Positive operators on two qubits: is AB + BA ≥ 0?

X, Y, Z are Pauli matrices, and a string is a product of them. Show that A and B are nonnegative, and decide whether AB + BA ≥ 0, as it would be for numbers.
  (a) A = 5 + 2Z₁ − 4Y₁Y₂; B = 4 + 3Z₁ + Z₂
  (b) A = 4 − 3Z₁ + 2Y₁Y₂; B = 2 + Z₁ + Z₂
  (c) A = 4 + Z₁ − 3Y₁Y₂; B = 7 + 4Z₁ + 3Z₂
  (d) A = 5 + 4Z₁ − 3Y₁Y₂; B = 5 + Z₁ + 4Z₂

Bounds are rounded outwards (lower ones down, upper ones up).

(a) A sum Σ aP of mutually anticommuting strings squares to Σ a², so it is at least −√(Σ a²). Splitting the terms into such groups,
  2Z₁ − 4Y₁Y₂ ≥ −√(4 + 16) = −2√5
and A ≥ 5 − 2√5 ≥ 0.52. Likewise
  3Z₁ + Z₂ ≥ −4 (term by term)
and B ≥ 0. If A and B commuted, that would settle it. But AB − BA = −24iX₁Y₂ − 8iY₁X₂.

Anticommuting pairs drop out of the symmetric product: AB + BA = 52 + 4Z₁Z₂ + 46Z₁ − 32Y₁Y₂ + 10Z₂. The question is whether M = AB + BA = 52 + 2H is nonnegative, where H = 2Z₁Z₂ + 23Z₁ − 16Y₁Y₂ + 5Z₂.

Take the state (unnormalized, with Z = 1 on ↑):
  |↑↑⟩ − 4|↓↓⟩ on sites 1 and 2, with ⟨Z₁⟩ = ⟨Z₂⟩ = −15/17, ⟨Y₁Y₂⟩ = 8/17, ⟨Z₁Z₂⟩ = 1
This gives ⟨H⟩ = 2 + 23·(−15/17) − 16·(8/17) + 5·(−15/17) = −514/17 ≤ −30.2352. Then ⟨M⟩ = 52 + 2·(−514/17) = −144/17 ≤ −8.4705, so the inequality is false. M's least eigenvalue (uncertified) is about −8.498.

(b) Grouping the terms,
  −3Z₁ + 2Y₁Y₂ ≥ −√(9 + 4) = −√13
and A ≥ 4 − √13 ≥ 0.39. Likewise
  Z₁ + Z₂ ≥ −2 (term by term)
and B ≥ 0. But AB − BA = 4iX₁Y₂ + 4iY₁X₂.

Now AB + BA = 10 − 6Z₁Z₂ − 4Z₁ + 8Y₁Y₂ + 8Z₂. The question is whether M = AB + BA = 10 + 2H is nonnegative, where H = −3Z₁Z₂ − 2Z₁ + 4Y₁Y₂ + 4Z₂.

Take the state:
  2|↑↑⟩ + 3|↓↓⟩ on sites 1 and 2, with ⟨Z₁⟩ = ⟨Z₂⟩ = −5/13, ⟨Y₁Y₂⟩ = −12/13, ⟨Z₁Z₂⟩ = 1
This gives ⟨H⟩ = −3 − 2·(−5/13) + 4·(−12/13) + 4·(−5/13) = −97/13 ≤ −7.4615. Then ⟨M⟩ = 10 + 2·(−97/13) = −64/13 ≤ −4.9230, so the inequality is false. M's least eigenvalue is about −4.944.

(c) Grouping the terms,
  Z₁ − 3Y₁Y₂ ≥ −√(1 + 9) = −√10
and A ≥ 4 − √10 ≥ 0.83. Likewise
  4Z₁ + 3Z₂ ≥ −7 (term by term)
and B ≥ 0. But AB − BA = −24iX₁Y₂ − 18iY₁X₂.

Now AB + BA = 64 + 6Z₁Z₂ + 46Z₁ − 42Y₁Y₂ + 24Z₂. The question is whether M = AB + BA = 64 + 2H is nonnegative, where H = 3Z₁Z₂ + 23Z₁ − 21Y₁Y₂ + 12Z₂.

Take the state:
  |↑↑⟩ − 4|↓↓⟩ on sites 1 and 2, with ⟨Z₁⟩ = ⟨Z₂⟩ = −15/17, ⟨Y₁Y₂⟩ = 8/17, ⟨Z₁Z₂⟩ = 1
This gives ⟨H⟩ = 3 + 23·(−15/17) − 21·(8/17) + 12·(−15/17) = −642/17 ≤ −37.7647. Then ⟨M⟩ = 64 + 2·(−642/17) = −196/17 ≤ −11.5294, so the inequality is false. M's least eigenvalue is about −11.633.

(d) Grouping the terms,
  4Z₁ − 3Y₁Y₂ ≥ −√(16 + 9) = −5
and A ≥ 0. Likewise
  Z₁ + 4Z₂ ≥ −5 (term by term)
and B ≥ 0. But AB − BA = −6iX₁Y₂ − 24iY₁X₂.

Now AB + BA = 58 + 32Z₁Z₂ + 50Z₁ − 30Y₁Y₂ + 40Z₂. The question is whether M = AB + BA = 58 + 2H is nonnegative, where H = 16Z₁Z₂ + 25Z₁ − 15Y₁Y₂ + 20Z₂.

Take the state:
  3|↑↓⟩ + 4|↓↑⟩ on sites 1 and 2, with ⟨Z₁⟩ = −7/25, ⟨Z₂⟩ = 7/25, ⟨Y₁Y₂⟩ = 24/25, ⟨Z₁Z₂⟩ = −1
This gives ⟨H⟩ = 16·(−1) + 25·(−7/25) − 15·(24/25) + 20·(7/25) = −159/5 = −31.8. Then ⟨M⟩ = 58 + 2·(−31.8) = −5.6, so the inequality is false. M's least eigenvalue is about −5.623.